Lower bounds from spin-reflection positivity for an acyclic C₁₂H₁₄ non-Kekulé diradical in the Hubbard model

The molecule is C₁₂H₁₄, with the SMILES [CH2]C(=C)C(=CC(=C)C=C)C([CH2])=C. Its 12 carbons, numbered in that order, have one π orbital each, and the 11 bonds are 1–2–3, 4–5–6–7, 8–9, 10–11, 2–4, 4–10, 6–8 and 10–12. The Hamiltonian is H = −t Σ hᵢⱼ + U Σ nᵢ↑nᵢ↓, where hᵢⱼ = Σσ (c†ᵢσ cⱼσ + h.c.) hops along a bond. Here t = 1 and U = 6, so energies are in units of t.

E(M) is the lowest energy of this finite lattice model with 12 π electrons and Sᶻ = M, that is, with total spin at least M. We certify these energies and the spin gap.

Bounds are rounded outwards (lower ones down, upper ones up), unless marked ≈. Differences and percentages come from the printed numbers, and errors marked < are rounded up.

Atoms 1, 3, 4, 6, 9, 11 and 12 form one sublattice, against five in the other, and we start from half the difference, M = 1. Exchange particles and holes for the down spins, with a sign on one sublattice. A state becomes a 792×792 matrix W, indexed by the occupations a of seven up electrons and b of seven down holes. H acts as L(W) = TW + WT + D∘W, where T is the spinless hopping, ∘ multiplies entries, and D(a, b) = 42 − 6a·b. The cross term is minus a Gram matrix.

Replacing a Hermitian W by |W| can't raise that term and changes no other, so some lowest state has W₀ ⪰ 0 (Lieb). If W ≻ 0 and L(W) ⪰ eW, then E(1) tr(W₀W) = tr(W₀L(W)) ≥ e tr(W₀W). This matrix form of Barta's bound needs only 792×792 factorizations for 627,264 amplitudes. The Hückel levels are ±2.2243, ±1.7774, ±1.4142, ±0.8451, ±0.4233 and 0 (twice). W = 1 has L(W) = 2T, so the lowest seven give e ≈ 2×(−6.6843) = −13.3686. The best determinant found gives −3.53749 and a converged Lanczos vector −4.51287. Errors below are measured from the latter, as shares of the correlation energy between the two, 0.97538.

The matrix exp(−βT) is a projected spin-density-wave state, and multiplying its entries by exp(−gD), a Gutzwiller factor, keeps it positive. With tr W² = 1 and δ = 10⁻⁷ added to the diagonal, the largest e and the Rayleigh quotient bracket E(1) (a dash is below −100):

β | g = 0 | g = 0.05 | g = 0.1 | g = 0.2 | g = 0.3
0.15 | [−8.5, −2.6] | [−9.6, −2.1] | [−10.5, −1.6] | [−11.7, −0.9] | [−12.4, −0.5]
0.3 | [−6.6, −3.64] | [−6.8, −3.3] | [−8.1, −2.8] | [−10.2, −1.8] | [−11.5, −1.0]
0.4 | [−19, −3.63] | [−5.7, −3.72] | [−6.9, −3.3] | [−9.3, −2.2] | [−11.0, −1.3]
0.7 | [−91, −2.2] | [−21, −3.63] | [−6.1, −4.02] | [−7.4, −3.2] | [−9.7, −2.1]
1.5 | [–, 0.9] | [−51, −1.8] | [−18, −3.4] | [−7.2, −4.04] | [−8.3, −2.9]
3 | [–, 2.5] | [−68, −0.6] | [−29, −2.6] | [−12.2, −3.99] | [−10.3, −3.1]

The best lower bound here, at β = 0.4 and g = 0.05, errs by 122%, and the best upper bound, at β = 1.5 and g = 0.2, by 48%. Lanczos vectors grown from W = 1 needn't be positive, so δ is tuned for their lower bounds.

steps | least eigenvalue of W | δ | E(1) ≥ | error | E(1) ≤ | error
4 | −0.008 | 0.03 | −6.40 | 193% | −3.745 | 79%
8 | −0.009 | 0.03 | −6.91 | 246% | −4.260 | 26%
12 | −0.007 | 0.1 | −9.01 | 461% | −4.403 | 11%
16 | −0.008 | 0.1 | −9.99 | 562% | −4.463 | 5.1%
24 | −0.004 | 0.1 | −11.29 | 695% | −4.5077 | 0.53%
32 | −0.001 | 0.01 | −10.18 | 581% | −4.51235 | 0.053%
48 | −2×10⁻⁵ | 10⁻⁴ | −7.05 | 260% | −4.51287 | <0.002%

After 133 Lanczos steps, W's eigenvalues begin 0.579, 0.332, 0.259, 0.215 and 0.188. With δ = 10⁻¹⁰ it proves −4.51289 ≤ E(1) ≤ −4.51287, in 15 s. Other sectors go the same way.

M | size of W | free electrons | E(M) ≥ | E(M) ≤ | E(M) − E(M − 1)
0 | 924 | −13.3686 | −4.5129 | −4.5128 | –
1 | 792 | −13.3686 | −4.5129 | −4.5128 | [−0.0001, 0.0001]
2 | 495 | −12.5220 | −4.2604 | −4.2603 | [0.2524, 0.2526]
3 | 220 | −10.8318 | −3.7370 | −3.7369 | [0.5233, 0.5235]
4 | 66 | −8.0034 | −2.7330 | −2.7329 | [1.0039, 1.0041]
5 | 12 | −4.4486 | −1.4901 | −1.4900 | [1.2428, 1.2430]
6 | 1 | 0.0000 | 0.0000 | 0.0000 | [1.4900, 1.4901]

So E(1) belongs to a triplet, no state lies more than 0.0001 below it, and the lowest state of higher spin is 0.2524 to 0.2526 above it, against 0.8466 for free electrons.